Bose–Bose mixture on the hexagonal diamond lattice at filling 1/2 + 1/2

Each site of the infinite hexagonal diamond lattice (puckered honeycomb layers, joined by axial bonds) holds any number of bosons a and b, with n = n_a + n_b. A site has 3 layer bonds and 1 axial bond.
H = −Σ_layer K_ij − ½ Σ_axial K_ij + Σ u_i, with K_ij = a_i†a_j + b_i†b_j + h.c. and u = 20n_a(n_a − 1) + 20n_b(n_b − 1) + 20n_a n_b.
Bound e, the lowest energy per site at mean density ⟨n_a⟩ = 1/2 and ⟨n_b⟩ = 1/2.

Bounds and percentage ranges are rounded outwards (lower ends down, upper ends up). Gaps and other percentages come from the printed numbers.

Anderson's bound writes H as a sum of overlapping cluster Hamiltonians h, each at least its lowest level. A chemical potential handles the density: replacing u by v = u − 1.3n shifts e by −1.3. Each h conserves N = Σ n, so small N can be diagonalized (levels at or near the minimum are rounded down, to certified floors). For the tail of large N, h is bounded by a sum of one-site floors, since ±K_ij ≤ n_i + n_j, and minimizing over the composition gives u ≥ 15n² − 20n.
A layer bond has h = −K₁₂ + (2/7)(v₁ + v₂). On |a, b⟩, |ab, 0⟩ (symmetrized) it is [−26/35, −2; −2, 174/35]. For N = 0…2 the lowest levels, with their (N_a, N_b), are 0, −1.371 (1, 0), −1.3734 (1, 1). For whole n the floor is (30/7)n² − (248/35)n ≥ 5n − 7.8 on each end, so h ≥ 5N − 15.6, which is at least −0.6 from N = 3 on.
An axial bond has 1/2 times the h of a layer bond.
So e ≥ 1.3 + 3/2 × (−1.3734) + 1/2 × (−0.6867) ≥ −1.104.

For the star of bonds around a site, let h be 0.78u − 7.93n at the centre, plus the mean of 0.21u − 1.76n − 1.5K over its 3 layer neighbours, plus 0.01u + 0.02n − 0.25K for its axial neighbour. For N = 0…8 the lowest levels, with their (N_a, N_b), are 0, −8.038 (1, 0), −8.889 (1, 1), −9.528 (2, 1), −10.042 (2, 2), −10.0449 (3, 2), −9.843 (3, 3), −9.335 (4, 3), −8.723 (4, 4), and none is below −7.966 from there to N = 14. For whole n the floor is 11.7n² − 25.28n ≥ 2n − 15.58 on the centre, 1.05n² − (373/150)n ≥ 2n − 358/75 on each of 3 tips and 0.15n² − 0.43n ≥ 2n − 9.84 on one tip, so h ≥ 2N − 39.74, which is at least −9.74 from N = 15 on. The stars add up to H with u replaced by u − 9.67n, so e ≥ 9.67 − 10.0449 ≥ −0.375.

Trial states bound e from above. The best Gutzwiller product of one-site states that was found has n = 1. On-site energy 0 and hopping 0 give e ≤ 0.000. Products of clusters of 2 sites, holding 1/3 of the layer bonds, give −0.099. Those of 3 sites, holding 4/9 of the layer bonds, give −0.113. A pair gas starts from n = 1 everywhere, each boson in the same superposition, with energy 0. Exciting a bond to the normalized first-order correction to its two sites costs Δ = 24, with matrix element τ = 0.6√10 and 0.3√10 on layer and axial bonds. Let ψ be the square root of a distribution that excites disjoint bonds with weight y² each, y = 0.077 and 0.038. As ψ ≥ 0 and no off-diagonal element of H is positive, other hops can be dropped, and a bond that is excited with probability w adds at most w(Δ − 2τ/y). The monomer–dimer recursion gives w ≥ 0.005743 and 0.001392. With 3/2 and 1/2 bonds per site that adds at most −0.235, so e ≤ −0.235.

In the table, a cluster's bonds first have equal weights within a class, each with its share of its ends. Then each u, n_a, n_b and bond gets its own weight. The chemical potential is optimized for every entry. Sectors up to the listed N (lower for a row's smaller clusters) are certified one by one, on symmetric states, which hold the lowest level by Perron–Frobenius. Gaps from the reweighted bounds to −0.235 are relative to T = 0.459, the size of the retained hopping energy in the pair gas.
clusters | sites | N ≤ | states in the largest sector | e ≥ (equal) | e ≥ (reweighted) | gap | seconds
bonds | 2, 2 | 18 | 50 | −1.104 | −1.104 | 189% | 1
pairs of adjacent bonds of one class + axial bonds | 3, 2 | 6 | 52 | −0.746 | −0.690 | 99% | 0.3
stars | 5 | 14 | 20675 | −0.442 | −0.375 | 31% | 64

Once averaged over the lattice's symmetries, a state has the same ⟨n⟩, ⟨u⟩ and ⟨K⟩ throughout each class, and reweighting exploits that. The optimum of the equally weighted stars has these uncertified averages:
part | averages | its best share of the class's u or K
α: 1 site of degree 4 | ⟨n⟩ = 1.00, ⟨u⟩ = 0.67 | 0.78
β: 3 sites of degree 1 | ⟨n⟩ = 1.00, ⟨u⟩ = 0.31 | 0.21
γ: 1 site of degree 1 | ⟨n⟩ = 1.00, ⟨u⟩ = 0.14 | 0.01
3 layer bonds α–β | ⟨K⟩ = 0.56 | 1.00
1 axial bond α–γ | ⟨K⟩ = 0.32 | 1.00
After reweighting, ⟨u⟩ = 0.47 to 0.48 on sites, ⟨K⟩ = 0.51 on layer bonds and ⟨K⟩ = 0.36 on axial bonds. Leaving the weights of n or of u unoptimized gives −0.406 or −0.442. With all weights free, also making equivalent sites agree on every P(n) up to n = 4 gives −0.369. At the reweighted optimum (−0.375) the 5-site cluster has N = 5. Thus −0.369 ≤ e ≤ −0.235, and the Gutzwiller bound is too high by 51% to 81% of T.

With the hopping scaled by s, using reweighted pairs of adjacent bonds of one class + axial bonds:
s | e ≥ | Gutzwiller e ≤
1/4 | −0.041 (limited by the tail) | 0.000
1/2 | −0.168 | 0.000
3/4 | −0.385 | 0.000
5/4 | −1.076 | −0.001
3/2 | −1.534 | −0.126
2 | −2.623 | −0.775
As e is concave in s, the true hopping energy at s = 1 is at least (−2.623 + 0.235)/1 = −2.388 and at most (−0.235 + 0.041)/0.75 < −0.258.